He⁺ in a quarter ball with a Robin wall: Temple and Lehmann bounds

In atomic units, H = −½∇² − 2/r acts in the 3D continuum region r < 2, 0 < φ < π/2, with ∂ψ/∂r = 0.25ψ at r = 2 and ψ = 0 on the flat part of the boundary. Enclose E, the lowest level with the angular factor sin²θ sin 2φ. Levels are counted within that sector.

Bounds, including intermediate ones, are rounded outwards (lower ones down, upper ones up). Gaps and percentages come from the printed numbers.

If E < ρ ≤ E₂, the second level, then (H − E)(H − ρ) ≥ 0. That gives Temple's E ≥ ⟨H⟩ − variance/(ρ − ⟨H⟩) whenever ⟨H⟩ < ρ. A polynomial with one node whose local energy Hψ/ψ is proved to exceed 4.61 shows that E₂ does too. Rounding down, take ρ = 4.6.

The angular factor is an eigenfunction of the angular Laplacian with eigenvalue −6. Put r = 2x and write the radial function as r² f(x). On 0 < x < 1,
  Hf = [−x f″ − 6f′ − 8f]/(8x).
The measure is x⁶ dx, and f needs f′(1) = −(3/2)f(1). The first three basis functions are
  f₁ = 5 − 3x,  Hf₁ = −(11/4)/x + 3
  f₂ = 7x − 5x²,  Hf₂ = −(21/4)/x + 7/4 + 5x
  f₃ = 9x² − 7x³,  Hf₃ = −63/4 + 12x + 7x²
i, j | ⟨fᵢ, fⱼ⟩ | ⟨fᵢ, Hfⱼ⟩ | ⟨Hfᵢ, Hfⱼ⟩
1, 1 | 23/28 | −2/21 | 27/560
1, 2 | 55/72 | −7/96 | 407/3360
2, 2 | 71/99 | −1/48 | 127/360
1, 3 | 39/55 | −79/1440 | 61/336
2, 3 | 443/660 | 107/5280 | 161/288
3, 3 | 181/286 | 109/1320 | 829/880

Alone, f₁ has ⟨H⟩ = −8/69 ≈ −0.115942 and variance 0.04525. Subtracting 0.04525/4.716 ≈ 0.009595 gives E ≥ −0.12554.
The 2×2 secular equation 35632ε² − 165960ε − 21285 = 0 has roots −0.12490 and 4.7826 (rounded up), so E ≤ −0.12490. Lehmann's vector, which maximizes the Temple bound, is near
  f = 4f₁ − f₂ = 20 − 19x + 5x²,
  Hf = −(23/4)/x + 41/4 − 5x,
with ⟨H⟩ = −3553/28640 ≈ −0.124057263 and variance 0.004633073. Subtracting 0.004633073/4.724057 ≈ 0.000980740 gives E ≥ −0.125039.
The 3×3 secular equation ε³ − 17.0225ε² + 55.8276ε + 7.24635 ≈ 0 has roots −0.12499, 4.6320 and 12.516 (rounded up), so E ≤ −0.12499. Lehmann's vector is near
  f = 27f₁ − 14f₂ + 3f₃ = 135 − 179x + 97x² − 21x³,
  Hf = −(3/4)/x + 37/4 − 34x + 21x²,
with ⟨H⟩ ≈ −0.124886 and variance 5.417e-4. Subtracting 5.417e-4/4.725 ≈ 0.000115 gives E ≥ −0.125001.

More polynomials close the gap, which is given relative to Δ = E₂ − E ≈ 4.74:
functions | Ritz upper | Temple with Ritz's vector | Lehmann lower | gap/Δ | seconds
1 | −0.1159 | −0.1256 | −0.1256 | 0.0020 | 0.001
2 | −0.12490 | −0.12518 | −0.12504 | 3.0e-5 | 0.002
3 | −0.1249994 | −0.1250025 | −0.1250007 | 2.7e-7 | 0.002
4 | −0.124999997 | −0.125000017 | −0.125000010 | 2.7e-9 | 0.004

At ρ = 4.6, raising the lower bound from −0.1250007 to −0.125000010 closes 53% of the 3-function gap.

The sector's lowest level of H + g/r is concave in g, with slope ⟨1/r⟩. Local-energy bounds put it above −0.062650 at g = 0.1, above −0.187436 at g = −0.1 and below −0.124999 at g = 0. The two chords give 0.62349 ≤ ⟨1/r⟩ ≤ 0.62437.